Weighted clusters for the spin-1/2 ring-exchange model on a six-coordinated tetragonal net, J = (0.2, 1, 0.6), K = 0.05

Spins 1/2 sit on an infinite six-coordinated tetragonal net. Its 3D cell has four sites (A1 to A4), and A3(1,1,0) is A3 shifted by (1,1,0) cells. Each cell's twelve bonds form three symmetry classes:
class 1, J₁ = 0.2: A1–A3(1,1,0), A2–A4(1,−1,0) (making dimers)
class 2, J₂ = 1: A1–A2, A1–A2(0,0,−1), A1–A4, A1–A4(0,0,−1), A2–A3, A2–A3(0,0,1), A3–A4, A3–A4(0,0,−1) (making one-dimensional strands)
class 3, J₃ = 0.6: A1–A3(0,1,0), A2–A4(1,0,0) (making dimers)
H = Σ J Sᵢ·Sⱼ + K Σ R counts each bond once, with K = 0.05 and ħ = 1. Each cell has a term R on the rings A1–A2(0,0,−1)–A3(0,0,−1)–A4(0,0,−1), A1–A2(0,0,−1)–A3–A4, A1–A2–A3–A4(0,0,−1) and A1–A2–A3(0,0,1)–A4. It is the cyclic permutation of the four spins plus its inverse. Bound the ground-state energy per site, e.

Bounds are rounded outwards (lower ones down, upper ones up). Unless stated otherwise, gaps and percentages come from the printed numbers.

Let c₁, c₂, c₃ be the means of ⟨S·S⟩ over each class and r that of ⟨R⟩ over the rings. Then e = 0.1 c₁ + 2c₂ + 0.3 c₃ + 0.05 r. One bond has S·S = −3/4, 1/4 at total spin 0, 1, with levels −0.15, 0.05 in class 1; −0.75, 0.25 in class 2; −0.45, 0.15 in class 3. R lies between −2 and 2. Term by term, e ≥ −(1/2) × 0.15 − 2 × 0.75 − (1/2) × 0.45 − 0.1 = −1.9000.

Any state bounds e from above. These repeat a unit along the given cell vectors, perhaps with commuting or disjoint gates on top, so that interval arithmetic can evaluate them on the infinite lattice.
optimized unit | repeated by | e ≤
eight unentangled spins | (1,1,0) (1,−1,0) (0,0,1) | −0.55 + 10⁻⁶
two 12-site clusters | (1,1,0) (1,−1,2) (1,−1,−1) | −0.6727
two 12-site clusters joined by five 4-site gates | (1,1,0) (1,−1,2) (1,−1,−1) | −0.7003

For Anderson's cluster bound, spread one cell's total couplings, 0.4 for c₁, 8 for c₂, 1.2 for c₃ and 0.2 for r, over the matching terms in a cluster, to make an operator W. Averaged over its symmetry copies, ⟨W⟩ = 4e in the ground state, so e ≥ λ/4 for its lowest eigenvalue λ. The weights can be tuned, and other terms added with weights that cancel over equivalent places, since neither changes that average. These are five of 38 clusters tried with tuned weights, each the best trade-off of bound and simplicity in its size range, except IV, picked as a weaker contrast:
I, A1 with its six neighbours and two further sites: A1, A3(0,1,0), A3(1,1,0), A2, A2(0,0,−1), A4, A4(0,0,−1), A3(0,0,1), A3(0,0,−1)
II, a class-2 square with seven of its 14 neighbours: A1, A2, A3, A2(0,0,−1), A1(0,−1,0), A3(0,1,0), A4, A4(0,0,−1), A3(0,0,1), A3(0,0,−1), A3(1,1,0)
III, a hexagon with seven of its 22 neighbours: A1, A2, A4(1,0,0), A3(1,0,0), A4(1,0,−1), A2(0,0,−1), A1(1,0,0), A3, A1(0,−1,0), A2(1,0,0), A2(1,0,−1), A4, A4(0,0,−1)
IV, a class-3 bond with nine of its ten neighbours and two further sites: A1, A3(0,1,0), A2(0,1,0), A2(0,1,−1), A4, A4(0,0,−1), A2, A2(0,0,−1), A3, A4(0,1,0), A4(0,1,−1), A1(0,1,0), A1(−1,0,0)
V, a hexagon with ten of its 22 neighbours: A1, A2, A1(0,0,1), A3(0,1,1), A4(0,1,0), A3(0,1,0), A4, A2(0,1,0), A4(1,0,0), A2(−1,1,0), A4(1,−1,0), A2(−1,2,0), A3, A1(0,1,0), A3(0,0,1), A1(0,1,1)

The table has certified lower bounds on e, with the number of free weights in brackets. The gap is from a row's best bound to the best trial state's energy, relative to 0.7128, that state's depth below the infinite-temperature energy 0.0125.
cluster | sites | bonds by class | equal weights | tuned weights | added pair terms | added four-site terms | gap | seconds
I | 9 | 1+8+1 | −0.9044 | −0.8189 (3) | −0.8187 (6) | −0.8187 (9) | 17% | 0.1
II | 11 | 1+12+2 | −0.8537 | −0.8114 (7) | −0.8057 (15) | −0.8046 (94) | 15% | 6
III | 13 | 1+16+3 | −0.8308 | −0.7996 (9) | −0.7907 (26) | not run | 13% | 2
IV | 13 | 1+16+1 | −0.8371 | −0.8154 (8) | −0.7812 (26) | not run | 11% | 3
V | 16 | 4+16+4 | −0.8173 | −0.7953 (5) | −0.7805 (14) | not run | 11% | 18
On V, tuned weights close 19% of the gap from −0.8173 and added pair terms 13%.

Number the sites of III from 1 to 13. Each row's terms share its weight evenly.
for | terms | equal weight | mean in a ground state of that W | tuned weight
c₁ | 4–9 | 0.4 | −0.153 | 0.4
c₂ | 1–2, 1–6 | 1 | −0.300 | 0.44
c₂ | 1–12, 1–13 | 1 | −0.417 | 0.32
c₂ | 2–8, 6–8 | 1 | −0.284 | 2.52
c₂ | 3–4, 4–5 | 1 | −0.284 | 1.15
c₂ | 3–7, 5–7 | 1 | −0.300 | 0.15
c₂ | 4–10, 4–11 | 1 | −0.403 | 0.99
c₂ | 7–10, 7–11 | 1 | −0.417 | 0.07
c₂ | 8–12, 8–13 | 1 | −0.403 | 2.36
c₃ | 2–3, 5–6 | 0.8 | −0.479 | 0.42
c₃ | 8–9 | 0.4 | −0.153 | 0.78
r | 1–2–8–13, 1–6–8–12 | 0.1 | −0.044 | 0.14
r | 7–10–4–5, 7–11–4–3 | 0.1 | −0.044 | 0.06
Equal weights let c₂ be −0.417 on 1–12 but −0.284 on the equivalent 3–4. Tuning gives these two terms the weights 0.16 and 0.58, and both means become −0.360 in a mixture of the tuned W's lowest states. For total Sᶻ = 1/2, 3/2, 5/2, 7/2, 9/2, W's lowest levels are −3.1982, −3.1982, −3.1610, −3.0527, −2.6939, and no other sector goes below the least of them. With these rounded weights, interval Cholesky factorization proves W ≥ −3.1982, so e ≥ −0.7996.

That optimum still tells apart operators that the lattice makes equivalent. Added terms equalize the sets (a), (b) and (c) in turn, each the best of up to four tried, using five of the 17 further free weights.
set | added terms | mean just before its turn | weight
(a) | S·S on 2–7, 6–7 | 0.121 | −0.12
(a) | S·S on 3–8, 5–8 | 0.115 | −0.29
(a) | S·S on 9–12, 9–13 | 0.199 | 0.41
(b) | S·S on 1–3, 1–5 | 0.146 | 0.04
(b) | S·S on 2–4, 4–6 | 0.096 | −0.25
(b) | S·S on 2–9, 6–9 | 0.161 | 0.21
(c) | S·S on 7–12, 7–13 | 0.122 | 0.1
(c) | S·S on 8–10, 8–11 | 0.101 | −0.1
The 13 earlier weights are now 0.4, 0.3, 0.25, 2.91, 0.77, 0.09, 0.75, 0.08, 2.85, −0.06, 1.26, 0.16, 0.04. With this rounding, W ≥ −3.1661, so e ≥ −0.7916, a gain of 0.008. With unrounded weights, the three steps bring 65.5%, 31.4% and 3.1% of the gain. The table's −0.7907 comes from a separate certificate, with all 26 free weights tuned to seven decimals.

The best lower bound is the table's entry for V with added pair terms, whose certificate isn't printed. So −0.7805 ≤ e ≤ −0.7003, which is 0.1503 to 0.2305 below the unentangled state's −0.55. Diagonalizing 16 sites with periods (1,1,0) (1,−1,0) (0,0,2) gives an uncertified −0.7511.
uncertified mean | optimum of cluster V | best trial state | difference × coefficient in e
c₁ | −0.0288 | 0.1523 | 0.0181
c₂ | −0.3590 | −0.3357 | 0.0466
c₃ | −0.2125 | −0.1739 | 0.0116
r | 0.0813 | 0.1579 | 0.0038
The last column adds up to 0.0801, which differs from cluster V's gap of 0.0802 owing to rounding.

Retuning cluster III, without added terms, at other values of K gives these bounds, beside its uncertified means:
K | e ≥ | c₁ | c₂ | c₃ | r
−0.55 | −1.5348 | −0.08 | −0.23 | −0.08 | 1.88
−0.35 | −1.1861 | −0.09 | −0.29 | −0.11 | 1.60
−0.15 | −0.9119 | −0.10 | −0.34 | −0.19 | 1.05
0.25 | −1.0179 | −0.09 | −0.25 | −0.10 | −1.93
0.45 | −1.4107 | −0.05 | −0.25 | −0.06 | −1.98
0.85 | −2.2061 | −0.03 | −0.25 | −0.03 | −1.99
Used as a trial state at another K, the original ground state has energy e + (r)(K − 0.05), which can't be below that row's bound. Since e ≤ −0.7003, K = 0.25 gives r ≥ (−1.0179 + 0.7003)/0.2 ≥ −1.588 and K = −0.15 gives r ≤ (−0.9119 + 0.7003)/(−0.2) ≤ 1.058.